Ising model on the simple cubic lattice, with J₁, J₂, J₄ and J₆

The infinite simple cubic lattice consists of the integer points (x, y, z), with metric R² = x² + y² + z². Each site has a spin σ = ±1, and H = Σ J σᵢσⱼ, counting each pair once, with couplings labelled by symmetry class.

class | R² | example | pairs per site
1 | 1 | (0,0,0) to (1,0,0) | 3
2 | 2 | (0,0,0) to (1,1,0) | 6
4 | 4 | (0,0,0) to (2,0,0) | 3
6 | 6 | (0,0,0) to (2,1,1) | 12

Bound the ground-state energy per site, E₀, for (J₁, J₂, J₄, J₆) = (−5, −1, −1, 1), (4, −2, 1, 1), (4, 3, 4, 1), (3, 2, −1, −1), (−3, 1, −1, 1), (−3, 1, −1, −1), (3, 1, 1, 1) and (8, 2, 5, 2).

With spatial averages C = ⟨σᵢσⱼ⟩, the energy per site is E = 3J₁C₁ + 6J₂C₂ + 3J₄C₄ + 12J₆C₆. An inequality that holds in every state of a small cluster can be averaged over all the cluster's symmetry images. That makes it a linear constraint on these moments in any configuration, periodic or not. Below, a, b, c, … are the values on a cluster's sites, in order, and brackets give the classes of their pairs. Each step adds a constraint that the last optimum violates, and minimizes E again. The steps were picked from a wider search, with the final certificate known.

For (−5, −1, −1, 1), E = −15C₁ − 6C₂ − 3C₄ + 12C₆. Term by term, E ≥ −36 at the moments (C₁, C₂, C₄, C₆) = (1, 1, 1, −1).
On the equilateral triangle a (1,2,0), b (0,0,1), c (2,1,2) [all pairs in class 6], ⟨(a+b+c)²⟩ = 3 + 6C₆ ≥ 1, as the sum is odd, so L₁ = 1 + 3C₆ ≥ 0. It was −2 at the last optimum; now linear programming gives E ≥ −28 at (1, 1, 1, −1/3).
On the triangle a (1,0,0), b (2,1,0), c (0,0,1) [ab, ac in class 2; bc in 6], (b+c−a)² ≥ 1 gives L₂ = 1 − 2C₂ + C₆ ≥ 0. It was −4/3; now E ≥ −24 at (1, 1/3, 1, −1/3).
On (0,0,0), (1,0,0), (0,1,0) [ab, ac in 1; bc in 2], (b+c−a)² ≥ 1 gives L₃ = 1 − 2C₁ + C₂ ≥ 0. It was −2/3; now E ≥ −19 at (2/3, 1/3, 1, −1/3).
On (0,0,0), (2,0,0), (0,1,1) [ac in 2; ab in 4; bc in 6], (b+c−a)² ≥ 1 gives L₄ = 1 − C₂ − C₄ + C₆ ≥ 0. It was −2/3; now E ≥ −17 at (2/3, 1/3, 1/3, −1/3).
The certificate is E + 17 = (5/4)L₁ + (21/4)L₂ + (15/2)L₃ + 3L₄, in which no term is negative. From above, a search of periodic cells suggests σ = −1 only where z ≡ 0, 1 mod 4 (4-site cell). Per cell 2 of 12, 8 of 24, 4 of 12 and 32 of 48 pairs are antiparallel, which matches the optimum, so E₀ = −17.
Relative to the ordering energy (a uniformly random configuration’s energy minus this one’s), 17, the gap went 112%, 65%, 41%, 12%, 0, and dropping one constraint reopens it to 15% (L₁), 41% (L₂), 29% (L₃) or 12% (L₄). For general couplings the multipliers are (J₁ + 4J₂ + 2J₄ + 16J₆)/4 on L₁, (6J₄ − 3J₁ − 12J₂)/4 on L₂, −3J₁/2 on L₃ and −3J₄ on L₄. Varying J₄ alone, the proof holds for −7/2 ≤ J₄ ≤ 0. Below −7/2 the structure is beaten by σ = +1 everywhere, with moments (1, 1, 1, 1).

For (4, −2, 1, 1), E = 12C₁ − 12C₂ + 3C₄ + 12C₆. With L₁ to L₄, E ≥ −23 at (−1, 1/3, −1, −1/3).
On (0,0,0), (1,0,0), (2,0,0) [ab, bc in 1; ac in 4], (a+b+c)² ≥ 1 gives L₅ = 1 + 2C₁ + C₄ ≥ 0. It was −2; now E ≥ −15 at (−2/3, 1/3, 1/3, −1/3).
The certificate is E + 15 = (3/2)L₁ + (9/2)L₂ + 3L₄ + 6L₅. Take σ = −1 only where 2x + 2y + z ≡ 0, 1 mod 4 (4-site cell). Per cell 10 of 12, 8 of 24, 4 of 12 and 32 of 48 pairs are antiparallel, which matches the optimum, so E₀ = −15.
Relative to the ordering energy, 15, the gap went 53%, 0, and dropping one constraint reopens it to 20% (L₁), 40% (L₂), 13% (L₄) or 53% (L₅). The simpler choice of σ = −1 only where x + y + z ≡ 0 mod 2 (2-site cell, rock-salt order) has moments (−1, 1, 1, 1), so the certificate's nonzero term is L₁ = 4, and it lies (3/2)·4 = 6 above the lower bound.

For (4, 3, 4, 1), E = 12C₁ + 18C₂ + 12C₄ + 12C₆. With L₁ to L₅, E ≥ −34 at (0, −1, −1, −1/3).
On (0,0,0), (2,0,0), (1,2,1) [ab in 4; ac, bc in 6], (a+b+c)² ≥ 1 gives L₆ = 1 + C₄ + 2C₆ ≥ 0. It was −2/3; now E ≥ −30 at (−1/3, −1, −1/3, −1/3).
On (1,0,0), (0,1,0), (0,0,1) [all pairs in class 2], (a+b+c)² ≥ 1 gives L₇ = 1 + 3C₂ ≥ 0. It was −2; now E ≥ −18 at (−1/3, −1/3, −1/3, −1/3).
On the centred square a (0,−1,0), b (−1,0,0), c (0,0,0), d (1,0,0), e (0,1,0) [ac, bc, cd, ce in 1; ab, ad, be, de in 2; ae, bd in 4], ⟨(a+b+c+d+e)²⟩ = 5 + 8C₁ + 8C₂ + 4C₄ ≥ 1, so L₈ = 1 + 2C₁ + 2C₂ + C₄ ≥ 0. It was −2/3; now E ≥ −14 at (0, −1/3, −1/3, −1/3).
On a (0,1,0), b (2,1,0), c (0,0,1), d (2,0,1), e (1,2,2) [ac, bd in 2; ab, cd in 4; ad, ae, bc, be, ce, de in 6], ⟨(a+b+c+d+e)²⟩ = 5 + 4C₂ + 4C₄ + 12C₆ ≥ 1, so L₉ = 1 + C₂ + C₄ + 3C₆ ≥ 0. It was −2/3; now E ≥ −38/3 at (1/3, −1/3, −1, 1/9).
On the sites of L₅, (a−b+c)² ≥ 1 gives L₁₀ = 1 − 2C₁ + C₄ ≥ 0. It was −2/3; now E ≥ −12 at (0, 0, −1, 0).
The certificate is E + 12 = 7L₈ + 4L₉ + L₁₀. Take σ = −1 only where x + y − z ≡ 0, 1 mod 4 (4-site cell). Per cell 6 of 12, 12 of 24, 12 of 12 and 24 of 48 pairs are antiparallel, which matches the optimum, so E₀ = −12.
Relative to the ordering energy, 12, the gap went 183%, 150%, 50%, 17%, 5.6%, 0, and dropping one constraint reopens it to 39% (L₈), 17% (L₉) or 5.6% (L₁₀). For general couplings the multipliers are 3J₂ − 2J₆ on L₈, 4J₆ on L₉, (6J₂ − 3J₁ − 4J₆)/2 on L₁₀ and (3J₁ − 12J₂ + 6J₄)/2 on (1 + C₄). Varying J₂ alone, the proof holds for 8/3 ≤ J₂ ≤ 3.

For (3, 2, −1, −1), E = 9C₁ + 12C₂ − 3C₄ − 12C₆. With L₁ to L₁₀, E ≥ −25 at (−2/3, −1/3, 1, 1).
On (2,1,0), (1,2,0), (0,0,1) [ab in 2; ac, bc in 6], (a+b−c)² ≥ 1 gives L₁₁ = 1 + C₂ − 2C₆ ≥ 0. It was −4/3; now E ≥ −18 at (−1, 0, 1, 1/2).
On the sites of L₃, (a+b+c)² ≥ 1 gives L₁₂ = 1 + 2C₁ + C₂ ≥ 0. It was −1; now E ≥ −14 at (−1/3, −1/3, 1, 1/3).
On the sites of L₄, (a−b+c)² ≥ 1 gives L₁₃ = 1 + C₂ − C₄ − C₆ ≥ 0. It was −2/3; now E ≥ −12 at (−1, 1, 1, 1).
The certificate is E + 12 = (9/2)L₁₁ + (9/2)L₁₂ + 3L₁₃. Take σ = −1 only where x + y + z ≡ 0 mod 2 (2-site cell, rock-salt order). Per cell 6 of 6, 0 of 12, 0 of 6 and 0 of 24 pairs are antiparallel, which matches the optimum, so E₀ = −12.
Relative to the ordering energy, 12, the gap went 108%, 50%, 17%, 0, and dropping one constraint reopens it to 38% (L₁₁), 19% (L₁₂) or 17% (L₁₃). For general couplings the multipliers are (3J₁ − 12J₂ − 24J₆)/2 on L₁₁, 3J₁/2 on L₁₂, 12J₂ + 12J₆ − 3J₁ on L₁₃ and 3J₁ − 12J₂ − 3J₄ − 12J₆ on (1 − C₄). Varying J₄ alone, the proof holds for J₄ ≤ −1.

For (−3, 1, −1, 1), E = −9C₁ + 6C₂ − 3C₄ + 12C₆. With L₁ to L₁₃, E ≥ −12 at (1/3, −1/3, 1, −1/3).
The certificate is E + 12 = 4L₁ + (9/2)L₃ + (1/2)L₇ + 3(1 − C₄). Take σ = −1 only where z ≡ 0 mod 2 (2-site cell). Per cell 2 of 6, 8 of 12, 0 of 6 and 16 of 24 pairs are antiparallel, which matches the optimum, so E₀ = −12.
Relative to the ordering energy, 12, dropping one constraint reopens the gap to 13% (L₁) or 50% (L₃). Dropping just L₇ costs nothing. As C₁ = 1/3 − (1/2)L₃ + (1/6)L₇, any configuration within ε of E₀ has 1/3 − (1/9)ε ≤ C₁ ≤ 1/3 + (1/3)ε.

For (−3, 1, −1, −1), E = −9C₁ + 6C₂ − 3C₄ − 12C₆. With L₁ to L₁₃, E ≥ −18 at (1, 1, 1, 1).
The certificate is E + 18 = (9/2)L₃ + (3/2)L₁₁ + 3(1 − C₄) + 9(1 − C₆). Take σ = +1 everywhere. Per cell 0 of 3, 0 of 6, 0 of 3 and 0 of 12 pairs are antiparallel, which matches the optimum, so E₀ = −18.
As C₁ = 1 − (1/2)L₃ + (1/2)L₁₁ − (1 − C₆), and C₁ ≤ 1 always, any configuration within ε of E₀ has 1 − (1/9)ε ≤ C₁ ≤ 1.

For (3, 1, 1, 1), E = 9C₁ + 6C₂ + 3C₄ + 12C₆. With L₁ to L₁₃, E ≥ −17/2 at (−1/2, 0, 0, −1/3).
On the centred octahedron a (0,0,−1), b (0,−1,0), c (−1,0,0), d (0,0,0), e (1,0,0), f (0,1,0), g (0,0,1) [ad, bd, cd, de, df, dg in 1; ab, ac, ae, af, bc, be, bg, cf, cg, ef, eg, fg in 2; ag, bf, ce in 4], ⟨(a+b+c+3d+e+f+g)²⟩ = 15 + 36C₁ + 24C₂ + 6C₄ ≥ 1, so L₁₄ = 7 + 18C₁ + 12C₂ + 3C₄ ≥ 0. It was −2; now E ≥ −23/3 at (−4/9, 1/9, −1/9, −1/3).
On a (1,0,0), b (0,1,0), c (1,1,0), d (2,1,0), e (1,2,0), f (0,0,1), g (1,0,1), k (2,0,1), l (0,1,1), m (2,1,1), o (0,2,1), p (1,2,1), r (2,2,1), s (1,0,2), t (0,1,2), u (1,1,2), v (2,1,2), w (1,2,2), add these lines, whose means follow the arrows:
  2(ac + ag + bc + bl + cd + ce + dm + ep + fg + fl + gk + gs + km + lo + lt + mr + mv + op + pr + pw + su + tu + uv + uw) → 48C₁
  2(ab + ad + af + ak + be + bf + bo + de + dk + dr + eo + er + fs + ft + ks + kv + ot + ow + rv + rw + st + sv + tw + vw) − (cg + cl + cm + cp + gl + gm + gu + lp + lu + mp + mu + pu) → 36C₂
  3(ae + as + bd + bt + dv + ew + fk + fo + kr + or + sw + tv) → 36C₄
  4(ao + ar + at + av + bk + br + bs + bw + df + do + ds + dw + ef + ek + et + ev + fv + fw + kt + kw + os + ov + rs + rt) → 96C₆
Over 2¹⁸ states the least sum is −48, so L₁₅ = 4 + 4C₁ + 3C₂ + 3C₄ + 8C₆ ≥ 0. It was −4/9; now E ≥ −37/5 at (−8/15, 1/5, 1/15, −1/3).
On the sites of L₁₅, add:
  6(ac + ag + bc + bl + cd + ce + dm + ep + fg + fl + gk + gs + km + lo + lt + mr + mv + op + pr + pw + su + tu + uv + uw) → 144C₁
  3(ab + ad + af + ak + be + bf + bo + de + dk + dr + eo + er + fs + ft + ks + kv + ot + ow + rv + rw + st + sv + tw + vw) − (cg + cl + cm + cp + gl + gm + gu + lp + lu + mp + mu + pu) → 60C₂
  6(ae + as + bd + bt + dv + ew + fk + fo + kr + or + sw + tv) − 4(cu + gp + lm) → 60C₄
  5(ao + ar + at + av + bk + br + bs + bw + df + do + ds + dw + ef + ek + et + ev + fv + fw + kt + kw + os + ov + rs + rt) → 120C₆
Over 2¹⁸ states the least sum is −96, so L₁₆ = 8 + 12C₁ + 5C₂ + 5C₄ + 10C₆ ≥ 0. It was −2/5; now E ≥ −59/8 at (−11/24, 1/12, 1/12, −1/3).
The certificate is E + 59/8 = (55/24)L₁ + (1/3)L₁₄ + (9/16)L₁₅ + (1/16)L₁₆. Take σ = −1 only at (1,0,−1), (0,1,−1), (0,−1,0), (−1,0,0), (0,0,0), (1,1,0), (2,1,0), (−1,2,0), (0,2,0), (0,−1,1), (1,0,1), (2,0,1), (−1,1,1), (0,1,1), (1,2,1), (2,2,1), (1,−1,2), (−1,0,2), (0,0,2), (0,1,2), (2,1,2), (−1,2,2), (1,2,2), (1,0,3), (1,1,3), (0,0,4), (1,1,4), with periods (3,3,0), (3,0,3), (0,3,3) (54-site cell). Per cell 118 of 162, 152 of 324, 68 of 162 and 432 of 648 pairs are antiparallel, and the moments are (−37/81, 5/81, 13/81, −1/3), so −59/8 ≤ E₀ ≤ −196/27. The gap, (9/16)·(14/81) + (1/16)·(8/27) = 25/216, comes from L₁₅ = 14/81 and L₁₆ = 8/27. The search did not close it.
Relative to the ordering energy, 196/27, the gap went 17%, 5.6%, 1.9%, 1.6%, and dropping one constraint widens it to 17% (L₁), 10% (L₁₄), 3.3% (L₁₅) or 1.9% (L₁₆). The simpler choice of σ = −1 only where 2x + 2y + z ≡ 0, 1 mod 4 (4-site cell) has moments (−2/3, 1/3, 1/3, −1/3), so the certificate's nonzero term is L₁₅ = 2/3, and it lies (9/16)·(2/3) = 3/8 above the lower bound.

For (8, 2, 5, 2), E = 24C₁ + 12C₂ + 15C₄ + 24C₆. With L₁ to L₁₆, E ≥ −18 at (−1/3, 0, −1/3, −5/24).
On the sites of L₁₅, add:
  ac + ag + bc + bl + cd + ce + dm + ep + fg + fl + gk + gs + km + lo + lt + mr + mv + op + pr + pw + su + tu + uv + uw → 24C₁
  ab + ad + af + ak + be + bf + bo + de + dk + dr + eo + er + fs + ft + ks + kv + ot + ow + rv + rw + st + sv + tw + vw → 24C₂
  2(ae + as + bd + bt + dv + ew + fk + fo + kr + or + sw + tv) → 24C₄
  2(ao + ar + at + av + bk + br + bs + bw + df + do + ds + dw + ef + ek + et + ev + fv + fw + kt + kw + os + ov + rs + rt) → 48C₆
Over 2¹⁸ states the least sum is −24, so L₁₇ = 1 + C₁ + C₂ + C₄ + 2C₆ ≥ 0. It was −1/12; now E ≥ −123/7 at (−3/7, 2/21, −1/7, −11/42).
The certificate is E + 123/7 = 3L₅ + (6/7)L₁₆ + (54/7)L₁₇. Take σ = +1 only at (0,−1,0), (−1,0,0), (0,0,0), (1,1,0), (2,1,0), (1,2,0), (1,0,1), (2,0,1), (0,1,1), (0,2,1), (0,0,2), (1,1,2), (0,0,3), with periods (2,2,−1), (2,−1,2), (−1,2,2) (27-site cell). Per cell 60 of 81, 66 of 162, 42 of 81 and 204 of 324 pairs are antiparallel, and the moments are (−13/27, 5/27, −1/27, −7/27), so −123/7 ≤ E₀ ≤ −145/9. The gap, (6/7)·(10/27) + (54/7)·(4/27) = 92/63, comes from L₁₆ = 10/27 and L₁₇ = 4/27. The search did not close it.
Relative to the ordering energy, 145/9, the gap went 12%, 9.1%, and dropping one constraint widens it to 25% (L₅), 9.7% (L₁₆) or 12% (L₁₇). The simpler choice of σ = −1 only where 2x + 2y + z ≡ 0, 1 mod 4 (4-site cell) has moments (−2/3, 1/3, 1/3, −1/3), so the certificate's nonzero term is L₁₇ = 1/3, and it lies (54/7)·(1/3) = 18/7 above the lower bound.

The searches whose results were kept took 6 s.